Sharing out the kinetic energy in LiH₁₂¹⁴⁺ as a capped hexagonal prism

Nuclei 1–6 (charge 1) are at height z = 0.2, 0.5 from the z axis, at azimuths 0°, 60°, …, 300°; nuclei 7–12 (charge 1) are at height z = −0.2, 0.5 from the z axis, at azimuths 0°, 60°, …, 300°; nucleus 13 (charge 3) is at (0,0,0.5). They are held fixed. An electron in ℝ³, at distances r₁, …, r₁₃ from them, has H = −½Δ − 1/r₁ − … − 1/r₁₂ − 3/r₁₃ in atomic units. How well do fragments of fewer than 13 nuclei bound its ground energy E from below?

Bounds are rounded outwards (lower ones down, upper ones up). Gaps, and the percentages of them closed, come from the printed bounds.

The point group C₆v makes the sites within {1–6} and {7–12} equivalent. The distances are
site | to 1–6 | to 7–12 | to 13
1 | 0.5 (×2), 0.866 (×2), 1 | 0.4, 0.640 (×2), 0.954 (×2), 1.08 | 0.583
7 | 0.4, 0.640 (×2), 0.954 (×2), 1.08 | 0.5 (×2), 0.866 (×2), 1 | 0.860
13 | 0.583 (×6) | 0.860 (×6) | –

If H is an average of Hamiltonians with charges on fewer sites, E is at least the average of their ground energies, since H's ground state is a trial state for each of these fragments. If each fragment's weight is shared among its images under C₆v, it's enough to match the total charges 6 on {1–6}, 6 on {7–12} and 3 on {13}. Single atoms do best with charge 15 each and the weights 2/5, 2/5 and 1/5, which gives E ≥ −112.5. For more sites, a search with linear programs picks weights, and charges in steps of 1. Beyond pairs it skips some sets of sites, favouring the most spread out. Pairs are certified in spheroidal coordinates, larger fragments by Birman–Schwinger.

With nearest-neighbour pairs:
−½Δ − 5/r₁ − 9/r₇ (sites 0.4 apart) ≥ −53.48, weight 2/3
−½Δ − 8/r₁ − 9/r₁₃ (sites 0.583 apart) ≥ −54.68, weight 1/3
The charges add up: (2/3)(5) + (1/3)(8) = 6 on {1–6}; (2/3)(9) = 6 on {7–12}; (1/3)(9) = 3 on {13}. So E ≥ −(2/3)(53.48) − (1/3)(54.68) ≥ −53.88.

With all pairs:
−½Δ − 7/r₁ − 7/r₄ (sites 1 apart) ≥ −31.78, weight 1/14
−½Δ − 8/r₁ − 8/r₄ ≥ −40.17, weight 1/8
−½Δ − 7/r₁ − 7/r₁₀ (sites 1.08 apart) ≥ −31.18, weight 3/7
−½Δ − 8/r₇ − 8/r₁₃ (sites 0.860 apart) ≥ −41.70, weight 3/8
The charges add up: (1/14)(14) + (1/8)(16) + (3/7)(7) = 6 on {1–6}; (3/7)(7) + (3/8)(8) = 6 on {7–12}; (3/8)(8) = 3 on {13}. So E ≥ −(1/14)(31.78) − (1/8)(40.17) − (3/7)(31.18) − (3/8)(41.70) ≥ −36.30.

With triples:
−½Δ − 5/r₁ − 5/r₃ − 5/r₅ (sites 0.866, 0.866, 0.866 apart) ≥ −26.10, weight 2/5
−½Δ − 5/r₇ − 5/r₁₀ − 5/r₁₃ (sites 1, 0.860, 0.860 apart) ≥ −25.54, weight 3/5
The charges add up: (2/5)(15) = 6 on {1–6}; (3/5)(10) = 6 on {7–12}; (3/5)(5) = 3 on {13}. So E ≥ −(2/5)(26.10) − (3/5)(25.54) ≥ −25.77.

With quadruples:
−½Δ − 5/r₁ − 5/r₃ − 5/r₅ (sites 0.866, 0.866, 0.866 apart) ≥ −26.10, weight 1/4
−½Δ − 3/r₁ − 4/r₉ − 4/r₁₁ − 4/r₁₃ (sites 0.954, 0.954, 0.583, 0.866, 0.860, 0.860 apart) ≥ −24.06, weight 3/4
The charges add up: (1/4)(15) + (3/4)(3) = 6 on {1–6}; (3/4)(8) = 6 on {7–12}; (3/4)(4) = 3 on {13}. So E ≥ −(1/4)(26.10) − (3/4)(24.06) ≥ −24.57.

All 13 nuclei together, with 14 Sturmian shells each, give −23.026 ≤ E ≤ −23.012 in 3.1 s. Gaps are measured from −23.012.
fragments | site sets tried | lower | gap/(−E) | previous gap closed | added time
atoms | 3 | −112.5 | 389% | – | –
nearest-neighbour pairs | 2 | −53.88 | 134% | 66% | 0.2 s
all pairs | 12 | −36.30 | 58% | 57% | 0.3 s
triples | 8 | −25.77 | 12% | 79% | 4.1 s
quadruples | 6 | −24.57 | 6.8% | 44% | 7.1 s

By weight, the chosen pairs are 0.982 apart, against 0.757 over all 78 pairs. Searching again without one pair and its equivalents takes −36.30 to −38.54 for {7,13}, −36.58 for {1,4} and −36.55 for {1,10}. The pair bound lets each fragment choose its own state, with these uncertified moments:
state | ⟨−½Δ⟩ | ⟨1/r⟩ at 1–6 | ⟨1/r⟩ at 7–12 | ⟨1/r⟩ at 13
{1,4}, charges 7, 7 | 23.3 | 3.93 | – | –
{1,4}, charges 8, 8 | 31.1 | 4.46 | – | –
{1,10}, charges 7, 7 | 23.6 | 3.91 | 3.91 | –
{7,13}, charges 8, 8 | 30.3 | – | 4.50 | 4.50
all 13 | 5.3 | 1.85 | 1.50 | 2.76
On average they pay 27.0 of kinetic energy for 63.3 of attraction, where the real state pays 5.3 for 28.3.